Critical couplings of the tail 1/r⁶ with interior r in two dimensions, from Birman–Schwinger traces

In the continuum in two dimensions, H = −∇² − g v(r) (ħ = 1, mass ½), with v(r) = r for r < 1 and v(r) = 1/r⁶ beyond. Bound states with |m| = 1 appear at couplings g₁ < g₂ < …. Bound the first two from the sums Tₙ = Σⱼ gⱼ⁻ⁿ, then repeat for |m| = 2 and for |m| = 3.

Bounds are rounded outwards (lower ones down, upper ones up). Percentages come from the printed numbers.

At zero energy and r < 1 the radial function is r f, with f″ + 3f′/r = −g v f and f(0) = 1, and for r > 1 the decaying radial function is h/r, with h″ − h′/r = −g v h and h(∞) = 1. They match when the Jost function D(g) = f h + (f′h − f h′)/2, at r = 1, vanishes. In f = Σ(−g)ⁿfₙ and h = Σ(−g)ⁿhₙ, each order multiplies by v and then turns r^p into r^(p+2)/((p + 2)(p + 4)) inside, and r^(−p) into r^(2−p)/((p − 2)p) outside. With D = Σ(−g)ⁿdₙ:

f₁ = r³/15 and h₁ = 1/(24r⁴), so at r = 1, f₁ = 1/15, f₁′ = 1/5, h₁′ = −1/6
d₁ = 1/6 + 1/8 = 7/24 ≈ 0.2916667
f₂ = r⁶/720 and h₂ = 1/(1920r⁸), so at r = 1, f₂ = 1/720, f₂′ = 1/120, h₂′ = −1/240
d₂ = 1/180 + 1/80 + 1/384 = 119/5760 ≈ 0.02065972
f₃ = r⁹/71280 and h₃ = 1/(322560r¹²), so at r = 1, f₃ = 1/71280, f₃′ = 1/7920, h₃′ = −1/26880
d₃ = 1/12960 + 1/2880 + 13/57600 + 1/46080 = 1393/2073600 ≈ 0.0006717785
d₄ = 27611/2189721600, d₅ = 8113/52553318400

Decimals are shown rounded, and later steps use unrounded values. D is the determinant Π(1 − g/gⱼ) of a positive kernel, so T₁ = d₁, T₂ = d₁T₁ − 2d₂, and so on by Newton's identities:

T₂ = 49/576 − 119/2880 = 7/160 = 0.04375
T₃ = 49/3840 − 833/138240 + 1393/691200 = 7/800 = 0.00875
T₄ = 49/19200 − 833/921600 + 9751/49766400 − 27611/547430400 = 2273/1267200 ≈ 0.001793718
T₅ ≈ 0.0003688798

Positivity means Tₙ^(−1/n) < g₁ < Tₙ₋₁/Tₙ. By Bonferroni's inequalities, the first zero of D cut off at order n is a lower bound for odd n and an upper one for even n. A validated node count gives 4.8599481 < g₁ < 4.8599482, and brackets give each printed bound's relative error, from the middle of that interval.

n | Tₙ^(−1/n) | Tₙ₋₁/Tₙ | zero at order n
1 | 3.42 (30%) | none | 3.42 (30%)
2 | 4.780 (1.6%) | 6.67 (37%) | 5.87 (21%)
3 | 4.8528 (0.15%) | 5.00 (2.9%) | 4.812 (0.99%)
4 | 4.85916 (0.016%) | 4.879 (0.39%) | 4.8630 (0.063%)
5 | 4.859851 (0.0020%) | 4.8627 (0.057%) | 4.85982 (0.0026%)

Four traces also define a 2×2 Ritz problem, (T₁ − gT₂)(T₃ − gT₄) = (T₂ − gT₃)², or g² − (60980/831)g + 92400/277 = 0. Its roots G₁ ≈ 4.8688 and G₂ ≈ 68.513 give g₁ ≤ 4.8688, 2.2 times closer than T₃/T₄, and g₂ ≤ 68.6. Taking G₂⁻⁴ ≈ 4.54×10⁻⁸ out of T₄ raises that trace's bound from 4.859162 to g₁ ≥ 4.859193, which removes 3.9% of its error. Taking G₁⁻² ≈ 0.042185 out of T₂ gives g₂ ≥ 25.2, which is 18% below the node count's g₂ ≈ 30.862.

For |m| = 2, the divisors are (p + 2)(p + 6) and (p − 2)(p + 2), and D = f h + (f′h − f h′)/4:
f₁ = r³/21 and h₁ = 1/(32r⁴), so at r = 1, f₁ = 1/21, f₁′ = 1/7, h₁′ = −1/8
d₁ = 1/12 + 1/16 = 7/48 ≈ 0.1458333
f₂ = r⁶/1260 and h₂ = 1/(3072r⁸), so at r = 1, f₂ = 1/1260, f₂′ = 1/210, h₂′ = −1/384
d₂ = 1/504 + 11/2688 + 1/1024 = 65/9216 ≈ 0.007052951
f₃ = r⁹/147420 and h₃ = 1/(589824r¹²), so at r = 1, f₃ = 1/147420, f₃′ = 1/16380, h₃′ = −1/49152
d₃ = 1/45360 + 1/11520 + 5/86016 + 1/147456 = 1153/6635520 ≈ 0.0001737618
d₄ ≈ 2.614785×10⁻⁶
T₂ = 49/2304 − 65/4608 = 11/1536 ≈ 0.007161458
T₃ = 77/73728 − 455/442368 + 1153/2211840 = 11/20480 ≈ 0.0005371094
T₄ = 77/983040 − 715/14155776 + 8071/318504960 − 173227/16562257920 = 8731/204472320 ≈ 0.00004270016
Then g² − (3738400/27181)g + 3860480/2471 = 0, so 12.370 ≤ g₁ ≤ 12.50 and, from T₂, 36.3 ≤ g₂ ≤ 125.1.

For |m| = 3, the divisors are (p + 2)(p + 8) and (p − 2)(p + 4), and D = f h + (f′h − f h′)/6:
f₁ = r³/27 and h₁ = 1/(40r⁴), so at r = 1, f₁ = 1/27, f₁′ = 1/9, h₁′ = −1/10
d₁ = 1/18 + 1/24 = 7/72 ≈ 0.09722222
f₂ = r⁶/1944 and h₂ = 1/(4480r⁸), so at r = 1, f₂ = 1/1944, f₂′ = 1/324, h₂′ = −1/560
d₂ = 1/972 + 13/6480 + 1/1920 = 553/155520 ≈ 0.003555813
f₃ = r⁹/262440 and h₃ = 1/(967680r¹²), so at r = 1, f₃ = 1/262440, f₃′ = 1/29160, h₃′ = −1/80640
d₃ = 1/104976 + 1/29160 + 17/725760 + 1/322560 = 2363/33592320 ≈ 0.00007034346
d₄ = 42667/48372940800
T₂ = 49/5184 − 553/77760 = 91/38880 ≈ 0.002340535
T₃ = 637/2799360 − 3871/11197440 + 2363/11197440 = 13/139968 ≈ 0.00009287837
T₄ = 91/10077696 − 50323/6046617600 + 16541/2418647040 − 42667/12093235200 = 3037/755827200 ≈ 4.018114×10⁻⁶
Then g² − (5091660/22867)g + 8028720/1759 = 0, so 22.336 ≤ g₁ ≤ 22.85 and, from T₂, 48.5 ≤ g₂ ≤ 200.

In these two cases node counts give g₁ ≈ 12.386 and 22.410, and g₂ ≈ 47.926 and 67.739, so g₂/g₁ goes from 6.35 to 3.87 and 3.02. Bargmann's 1/T₁ now falls short of g₁ by 45% and 54%, and T₂^(−1/2) by 4.6% and 7.8%. Since 22.85 < 25.2, the first |m| = 3 level binds before the second |m| = 1 level.